Quantum Max Cut on a 4-regular graph with 8 vertices and 16 edges

On 8 qubits, hᵢⱼ = (1 − SWAPᵢⱼ)/2 projects on a singlet. Bound the top eigenvalue λ of Σ hᵢⱼ over the 16 edges 1–2, 1–3, 1–5, 1–7, 2–3, 2–5, 2–8, 3–4, 3–6, 4–5, 4–7, 4–8, 5–6, 6–7, 6–8, 7–8.

Bounds are rounded outwards (lower ones down, upper ones up). Percentages come from the printed bounds, and the share of λ that the matching achieves is rounded down.

Any state's score bounds λ from below. A maximum cut, {1,2,4,6} | {3,5,7,8}, misses 1–2, 7–8, and scores 14/2 as a product state. Singlets on the matching 1–7, 2–8, 3–6, 4–5 leave 1/4 on the other edges, and score 4 + 12/4 = 7.

From above, a star of d edges has Σh ≤ (d+1)/2, so the positive parts of 2⟨h⟩ − 1 form a fractional matching. Its dual, yᵢ + yⱼ ≥ 1 with y = 1/2 on every vertex, gives λ ≤ (16 + 4)/2 = 10.

Squares of Hermitian operators are nonnegative, and expand by h² = h and {hᵢⱼ, hᵢₖ} = (hᵢⱼ + hᵢₖ − hⱼₖ)/2. Images are under the 16 symmetries generated by (1 2)(7 8), (4 6), (3 5) and (1 7)(2 8)(3 4)(5 6).
  (10 − 4(h₁₂ + h₁₃ + h₁₅) − 5h₁₇)² = 100 − 38(h₁₂ + h₁₃ + h₁₅) − 45h₁₇ − 8(h₂₃ + h₂₅ + h₃₅) − 10(h₂₇ + h₃₇ + h₅₇), weight 2, 4 images
  (5 − 2(h₁₃ + h₂₃ + h₃₄ + h₃₆))² = 25 − 10(h₁₃ + h₂₃ + h₃₄ + h₃₆) − 2(h₁₂ + h₁₄ + h₁₆ + h₂₄ + h₂₆ + h₄₆), weight 9, 4 images
The weighted sum is ≥ 0, with constant 4×2×100 + 4×9×25 = 1700. Dropping non-edges, each coefficient of −h should reach 182:
  1–2, 7–8: 2×2×38 + 2×9×2 = 188
  8 edges like 1–3: 2×38 + 2×8 + 9×10 = 182
  1–7, 2–8: 2×2×45 = 180, short by 2 each
  3–4, 3–6, 4–5, 5–6: 2×9×10 = 180, short by 2 each
Since h ≤ 1, λ ≤ (1700 + 12)/182 < 9.4066.

Diagonalization certifies 9.02935 ≤ λ ≤ 9.02936. Measured from the lower end, the stars are 11% off and these squares 4.2%. At level k of a hierarchy, a semidefinite program finds the best sum of squares of degree-k polynomials in Paulis or swaps:
  Pauli level 1 (7 moments): λ ≤ 13.0001, 44% off
  swap level 1 (38 moments): λ ≤ 9.0342, 0.054% off
  Pauli level 2 (38 moments): λ ≤ 9.03023, 0.0097% off
  swap level 1 plus products of two edges (90 moments, 0.1 s): λ ≤ 9.02936, <0.001% off

Uncertified ⟨h⟩ at swap level 1 (in brackets, the top eigenstate), for one edge of each symmetry class: 0.16 (0.15) on 1–2, 0.57 (0.58) on 1–3, 0.79 (0.78) on 1–7, 0.64 (0.63) on 3–4.

Total spin 4 scores 0. For each lower total spin S, the top eigenvalue, and its bound from swap level 1 with ⟨hS²⟩ = S(S+1)⟨h⟩ imposed:
  S = 3, irrep [7,1], dimension 8 − 1 = 7: x/2 ≈ 3.618, where x² − 10x + 20 = 0; bound 3.619
  S = 2, irrep [6,2], dimension 28 − 8 = 20: x/2 ≈ 6.297, where x⁴ − 32x³ + 366x² − 1776x + 3080 = 0; bound 6.327
  S = 1, irrep [5,3], dimension 56 − 28 = 28: 8.102; bound 8.140
  S = 0, irrep [4,4], dimension 70 − 56 = 14: x/2 ≈ 9.029, where x⁴ − 50x³ + 900x² − 6864x + 18560 = 0; bound 9.035
Only S = 0 has a bound reaching λ.

By the printed squares alone, the matching achieves 7/9.4066 ≥ 74.4% of λ.